Ground state of a quantum graph with one independent loop and six Dirichlet ends

The wires are AC, BE, DG, EF, EH, HJ, IK, AO, BO, HO, JO of length 1; AB, AD, DJ, FI, IL, KM, FO, KO of length 3. On each, the Hamiltonian is −d²/dx². At an end marked O, ψ = 0. At the vertices A to M, ψ is continuous and its outgoing slopes add up to zero. Bound the lowest level λ₁.

Bounds are rounded outwards (lower ones down, upper ones up), and the tabulated energies are rounded up. Gaps come from the printed bounds.

The total length is 35, and cutting AC, DG, IL or KM would isolate a part from O, so rearrangement onto an interval with one free end gives λ₁ ≥ π²/4900 ≥ 0.00201.

The torsion function w solves −w″ = 1. Its vertex values, named after the vertices, obey Σ(own − neighbour's)/ℓ = Σℓ/2, summed over a vertex's wires, of lengths ℓ:

8A − B − 3C − D = 12
−2A + 14B − 6E = 15
−2A + 2C = 1
−2A + 10D − 6G − 2J = 21
−2B + 6E − 2F − 2H = 3
−6E + 10F − 2I = 21
−2D + 2G = 1
−2E + 6H − 2J = 3
−2F + 10I − 6K − 2L = 21
−2D − 6H + 14J = 15
−6I + 10K − 2M = 21
−2I + 2L = 9
−2K + 2M = 9

So (A, B, C, D, E, F, G, H, I, J, K, L, M) = (4119, 3459, 4465, 7794, 4968, 7350, 8140, 3057, 14580, 3165, 13530, 17694, 16644)/692.

wire | ℓ | w, with x from the first end | maximum | ∫w | ∫w²
AB | 3 | 4119/692 + 409x/346 − x²/2 | 6.651 at x = 409/346 | 18.676 | 116.83
AC | 1 | 4119/692 + x − x²/2 | 6.452 at C | 6.286 | 39.53
AD | 3 | 4119/692 + 2263x/692 − x²/2 | 11.26 at D | 28.073 | 270.09
BE | 1 | 3459/692 + 1855x/692 − x²/2 | 7.179 at E | 6.172 | 38.49
DG | 1 | 3897/346 + x − x²/2 | 11.76 at G | 11.596 | 134.50
DJ | 3 | 3897/346 − 505x/692 − x²/2 | 11.26 at D | 26.005 | 236.95
EF | 1 | 1242/173 + 682x/173 − x²/2 | 10.62 at F | 8.984 | 81.69
EH | 1 | 1242/173 − 1565x/692 − x²/2 | 7.179 at E | 5.882 | 35.23
FI | 3 | 3675/346 + 862x/173 − x²/2 | 21.07 at I | 49.786 | 853.85
HJ | 1 | 3057/692 + 227x/346 − x²/2 | 4.633 at x = 227/346 | 4.579 | 20.97
IK | 1 | 3645/173 − 176x/173 − x²/2 | 21.07 at I | 20.394 | 416.11
IL | 3 | 3645/173 + 3x − x²/2 | 25.57 at L | 72.208 | 1743.40
KM | 3 | 6765/346 + 3x − x²/2 | 24.05 at M | 67.656 | 1531.18
AO | 1 | 4119/692 − 3773x/692 − x²/2 | 5.952 at A | 3.059 | 12.31
BO | 1 | 3459/692 − 3113x/692 − x²/2 | 4.999 at B | 2.583 | 8.75
FO | 3 | 3675/346 − 353x/173 − x²/2 | 10.62 at F | 18.182 | 138.74
HO | 1 | 3057/692 − 2711x/692 − x²/2 | 4.418 at H | 2.292 | 6.88
JO | 1 | 3165/692 − 2819x/692 − x²/2 | 4.574 at J | 2.370 | 7.36
KO | 3 | 6765/346 − 868x/173 − x²/2 | 19.55 at K | 31.578 | 428.30

For a positive function, the least value of −w″/w is a lower bound (Barta), so λ₁ ≥ 1/max w ≥ 0.03910. As a trial state, w gives λ₁ ≤ ∫w/∫w² ≈ 386.36/6121.2, at most 0.06312.

Grounding one more vertex (ψ = 0 there) gives a lowest level of at most λ₂. The new torsion function peaks at 25.30 for A, 24.56 for B, 25.45 for C, 25.32 for D, 22.79 for E, 39/2 for F, 25.40 for G, 24.65 for H, 11.34 for I, 25.17 for J, 11.45 for K, 16.30 for L and 18.06 for M. With I grounded it has A = 7269/1292, B = 4899/1292, C = 7915/1292, D = 3501/323, E = 2889/646, F = 1545/323, G = 7325/646, H = 4317/1292, J = 5235/1292, K = 15/4, L = 9/2, M = 33/4 and peaks at G, so Barta gives λ₂ ≥ 0.0881.

The energy of w is 386.36/6121.2 ≈ 0.06312, and its variance is 35/6121.2 − 0.06312² ≈ 0.001734. Temple's bound is 0.06312 − 0.001734/(0.0881 − 0.06312), which leaves nothing. Each further step solves −v″ = w and replaces w by v. The table gives its energy and variance, and Temple's bound both with λ₂ ≥ 0.0881 and with λ₂ ≥ 0.126, which an exact count of levels proves.

step | upper | variance | lower, with 0.0881 | with 0.126 | smaller gap/upper | time so far
1 | 0.06312 | 0.001734 | no bound | 0.03554 | 44% | <1 ms
2 | 0.05414 | 0.000131 | 0.05028 | 0.05231 | 3.4% | 3 ms
3 | 0.05278 | 2.07×10⁻⁵ | 0.05219 | 0.05249 | 0.55% | 6 ms
4 | 0.0525502 | 3.5×10⁻⁶ | 0.052451 | 0.052502 | 0.092% | 9 ms